Magnetization steps of spins 3/2 on a ring of 9 with second-neighbour bonds

All 9 sites have spin s = 3/2. H = Σ J Sᵢ·Sⱼ over 18 bonds:
J = 1 on the path 1–2–…–9, 1–3, 1–8, 1–9, 2–4, 2–9, 3–5, 4–6, 5–7, 6–8, 7–9
Bound the lowest energy E(S) of each total spin. With M the total Sᶻ, which M are provably the ground state's in H − hM?

Bounds on E(S) are rounded outwards (lower ones down, upper ones up). Gaps, steps and percentages come from the printed numbers.

The polarized state has E(27/2) = 18×2.25 = 40.5. A magnon Σ uᵢS⁻ᵢ lowers this by ε if εuᵢ = Σⱼ J sⱼ(uᵢ − uⱼ). Here Σⱼ J sⱼ is 6 on every site, which leads to ε(ε − 9)²(ε³ − 18ε² + (405/4)ε − 1377/8)² = 0. The largest ε is 9 (2-fold). With each spin split into 2s spins 1/2, magnons are bosons whose hard cores and SᶻSᶻ repulsion (J > 0) only raise the energy, so E(27/2 − k) ≥ 40.5 − 9k, and ε is the saturation field. A mode with this ε has u = 1 on {1,4,7} and −1 on {2,5,8}, and 0 elsewhere.

For S = 9/2, split H − 3.25M into solvable pieces and their symmetry images, whose minima add up to a lower bound. S(A) sums the spins on the sites A, and a ⊗ b → c gives the sizes of two spins and of their sum. M′ is a piece's own M:
  0.5 S₁·S₃ − 0.5M′ is least at 3/2 ⊗ 3/2 → 0: 0.5×(−3.75) − 0.5×0 = −1.875; likewise S₁·S₈, S₂·S₄, S₂·S₉, S₃·S₅, S₄·S₆, S₅·S₇, S₆·S₈ and S₇·S₉
  0.25 S(1,2,3)² − 0.75M′ is least at spin 1/2: 0.25×0.75 − 0.75×(1/2) = −0.1875 [9 images]
Bonds in several pieces get their full J: 2×0.5 = 1 on 1–2, 1–3 (and bonds equivalent by symmetry). The pieces' fields total 3×0.75 + 2×0.5 = 3.25 on every site. Subtract the squares' s(s+1) terms, 25.3125. The sum is −9×1.875 − 9×0.1875 − 25.3125 = −43.875, so at M = S, E(S) ≥ −43.875 + 3.25S.

A moment bound minimizes ⟨H⟩ requiring only ⟨O†O⟩ ≥ 0 for spin polynomials O of a given degree (at degree 3, scalars and vectors on connected sites), and that S² acts as S(S+1) in the moments used. From degree 2 it also uses two facts about a sector's lowest state: ⟨[H, Sᵢ·Sⱼ×Sₖ]⟩ = 0, and ⟨[O, [H, O]]⟩ ≥ 0 for O = Σ c Sᵢ·Sⱼ. At S = 9/2 the sizes are 4 (<0.1 s), 54 (<0.1 s) and 368 (0.3 s) moments. Certified bounds on E(S), with the pieces retuned for each S:
S | multiplets | magnons ≥ | pieces ≥ | degree 1 ≥ | degree 2 ≥ | degree 3 ≥ | trial ≤
25/2 | 8 | 31.500 | 30.750 | 22.499 | 31.238 | 31.470 | 31.500
23/2 | 36 | 22.500 | 21.000 | 14.166 | 22.644 | 22.932 | 22.966
21/2 | 120 | 13.500 | 11.250 | 6.499 | 14.721 | 15.054 | 15.166
19/2 | 321 | 4.500 | 3.000 | −0.501 | 7.474 | 7.821 | 7.956
17/2 | 720 | −4.500 | −4.750 | −6.834 | 0.909 | 1.243 | 1.435
15/2 | 1392 | −13.500 | −12.000 | −12.501 | −4.971 | −4.667 | −4.450
13/2 | 2352 | −22.500 | −17.750 | −17.501 | −10.161 | −9.896 | −9.666
11/2 | 3501 | −31.500 | −23.500 | −21.834 | −14.659 | −14.426 | −14.218
9/2 | 4600 | −40.500 | −29.250 | −25.501 | −18.457 | −18.224 | −18.085
7/2 | 5300 | −49.500 | −32.500 | −28.501 | −21.529 | −21.221 | −20.950
5/2 | 5256 | −58.500 | −34.875 | −30.834 | −23.879 | −23.511 | −23.269
3/2 | 4269 | −67.500 | −37.125 | −32.501 | −25.540 | −25.133 | −24.945
1/2 | 2400 | −76.500 | −37.125 | −33.501 | −26.527 | −26.085 | −25.951

Relative to the spectrum's width, about 40.5 + 25.951 = 66.451, the worst gaps to the trial energies are 76% for magnons (at S = 1/2), 18% for pieces (at S = 3/2), 14% for degree 1 (at S = 25/2), 0.92% for degree 2 (at S = 5/2) and 0.41% for degree 3 (at S = 7/2).

M = S is lowest wherever its trial energy − hS is below the lower bound − hS′ of every other spin S′. That proves these steps below saturation:
  M = 1/2 between h = 0 and −25.133 + 25.951 = 0.818
  M = 3/2 between h = −24.945 + 26.085 = 1.14 and −23.511 + 24.945 = 1.434
  M = 5/2 between h = −23.269 + 25.133 = 1.864 and −21.221 + 23.269 = 2.048
  M = 7/2 between h = −20.95 + 23.511 = 2.561 and −18.224 + 20.95 = 2.726
  M = 9/2 between h = −18.085 + 21.221 = 3.136 and −14.426 + 18.085 = 3.659
  M = 11/2 between h = −14.218 + 18.224 = 4.006 and −9.896 + 14.218 = 4.322
  M = 13/2 between h = −9.666 + 14.426 = 4.76 and −4.667 + 9.666 = 4.999
  M = 15/2 between h = −4.45 + 9.896 = 5.446 and 1.243 + 4.45 = 5.693
  M = 17/2 between h = 1.435 + 4.667 = 6.102 and 7.821 − 1.435 = 6.386
  M = 19/2 between h = 7.956 − 1.243 = 6.713 and 15.054 − 7.956 = 7.098
  M = 21/2 between h = 15.166 − 7.821 = 7.345 and 22.932 − 15.166 = 7.766
  M = 23/2 between h = 22.966 − 15.054 = 7.912 and 31.5 − 22.966 = 8.534
  M = 25/2 between h = 31.5 − 22.932 = 8.568 and 40.5 − 31.5 = 9
The widest of these, at 1/27 of the full M, spans 9.1% of the saturation field.